Certifying the spin gap of a triangular prism in the Hubbard model

The six sites have one orbital each, and the nine bonds are 1–2–3, 4–5–6, 1–3, 1–4, 2–5, 3–6 and 4–6. The Hamiltonian is H = −t Σ hᵢⱼ + U Σ nᵢ↑nᵢ↓, where hᵢⱼ = Σσ (c†ᵢσ cⱼσ + h.c.) hops along a bond. Here t = 1 and U = 4, so energies are in units of t.

For four electrons in this finite lattice model, E(S) is the lowest energy with total spin S. Which spin lies lowest, and by how much?

Bounds are rounded outwards (lower ones down, upper ones up, after a tiny safety margin that can shift even round values). Gaps and percentages come from the rounded numbers.

The one-electron levels are −3, −1, 0 (twice) and 2 (twice), so four free electrons close a shell below a gap of 1.000.

S | multiplets | free electrons | E(S) ≤ (numerical eigenvector)
0 | 105 | −8.00 | −6.332
1 | 105 | −7.00 | −5.629
2 | 15 | −4.00 | −3.999

The trial states suggest Δ = E(1) − E(0) ≈ 0.703, but a positive lower bound on Δ needs a lower bound on E(1) above −6.332. We minimize ⟨H⟩ over moments for which ⟨A†B⟩ is a positive semidefinite matrix, and verify the dual solution in interval arithmetic. The sector enters as ⟨A†Z⟩ = 0 for Z = Σnᵢ − 4 and the total Sᶻ − S and S⁺, which annihilate a multiplet's top state. Operators that lead to an impossible sector are set to annihilate the state. Moments are averaged over the 12 permutations of the sites that preserve H. Rung 0 draws A and B from 1, cᵢσ, nᵢ, nᵢ↑nᵢ↓, cᵢ↑cᵢ↓ and the spins Sᵢ, and each later rung adds a family, all together with adjoints, spin-rotated images and i ↔ j.

rung | added | moments | seconds | E(0) ≥ | E(1) ≥ | Δ ≥ | Δ ≤
0 | – | 20 and 33 | 0.09 | −8.001 | −7.001 | −0.669 | 2.372
1 | nᵢ↓cᵢ↑ on the 6 sites | 26 and 45 | 0.09 | −6.757 | −6.209 | 0.123 | 1.128
2 | Sᶻᵢcⱼ↑ + S⁻ᵢcⱼ↓ on the 9 bonds | 52 and 101 | 0.2 | −6.429 | −5.862 | 0.470 | 0.800
3 | Sᶻᵢcₖ↑ + S⁻ᵢcₖ↓ on the 6 pairs i, k two bonds apart | 74 and 155 | 0.3 | −6.372 | −5.780 | 0.552 | 0.743
4 | nᵢcⱼ↑ on the 9 bonds | 112 and 238 | 0.6 | −6.354 | −5.718 | 0.614 | 0.725
5 | c†ᵢσ cⱼσ′ and cᵢσ cⱼσ′ on the 9 bonds | 133 and 287 | 0.9 | −6.354 | −5.699 | 0.633 | 0.725
6 | c†ⱼ↓cᵢ↑cᵢ↓ on the 9 bonds | 180 and 387 | 1.2 | −6.343 | −5.682 | 0.650 | 0.714
7 | the spin-½ parts of c†cc, one factor per site, on the 14 connected triples | 299 and 712 | 14 | −6.334 | −5.632 | 0.700 | 0.705

Rung 1 is the first to prove Δ > 0, and the last bracket is 0.71% as wide as the expected gap. For the other spins, a certified diagonalization gives E(2) ≥ −4.001. So the ground state is a singlet, and these bounds put every other spin at least 0.700 higher. Here the sectors are small enough for verified Cholesky factorizations of H − E. With the numerical eigenvectors they give −6.3330 ≤ E(0) ≤ −6.3329 and −5.6300 ≤ E(1) ≤ −5.6299, so 0.7029 ≤ Δ ≤ 0.7031. The differences of each rung's two lower bounds, 0.548, 0.567, 0.592, 0.636, 0.655, 0.661 and 0.702 from rung 1 on, are only estimates. At rung 7, a rotation-invariant mixture with only ⟨S²⟩ ≥ 2 has 299 moments and gives E(1) ≥ −5.682, a loss of 0.050. Keeping Sᶻ = 1 but dropping the condition on S⁺ gives −5.632, with no loss at these digits.

Some uncertified moments at rung 7, beside the symmetry-averaged trial states', are:

moment | S = 0, optimum | S = 0, trial | S = 1, optimum | S = 1, trial
⟨Sᶻ₁⟩ | 0.000 | 0.000 | 0.167 | 0.167
⟨h₁₂⟩ | 1.181 | 1.181 | 0.766 | 0.766
⟨h₁₄⟩ | 0.084 | 0.084 | 0.631 | 0.631
electrons per orbital at −3.000 | 1.905 | 1.905 | 1.878 | 1.879
electrons per orbital at −1.000 | 1.790 | 1.790 | 0.987 | 0.987
electrons per orbital at 0.000 | 0.110 | 0.110 | 0.534 | 0.534
electrons per orbital at 2.000 | 0.042 | 0.042 | 0.033 | 0.033

For other values of U the first rungs give these lower bounds on Δ.

U | E(0) ≤ | E(1) ≤ | difference | rung 1 | rung 2 | rung 3 | rung 4 | rung 5 | rung 6 | rung 7
−8 | −18.560 | −13.093 | 5.467 | 4.613 | 4.931 | 5.036 | 5.194 | 5.276 | 5.364 | 5.461
−2 | −9.726 | −8.172 | 1.554 | 1.311 | 1.415 | 1.463 | 1.513 | 1.531 | 1.546 | 1.553
1 | −7.415 | −6.543 | 0.872 | 0.796 | 0.839 | 0.852 | 0.864 | 0.867 | 0.869 | 0.871
2 | −6.965 | −6.170 | 0.795 | 0.550 | 0.695 | 0.734 | 0.766 | 0.775 | 0.783 | 0.794
8 | −5.627 | −5.048 | 0.579 | −0.344 | 0.191 | 0.304 | 0.400 | 0.425 | 0.445 | 0.571
16 | −5.029 | −4.609 | 0.420 | −0.723 | −0.075 | 0.061 | 0.168 | 0.196 | 0.218 | 0.401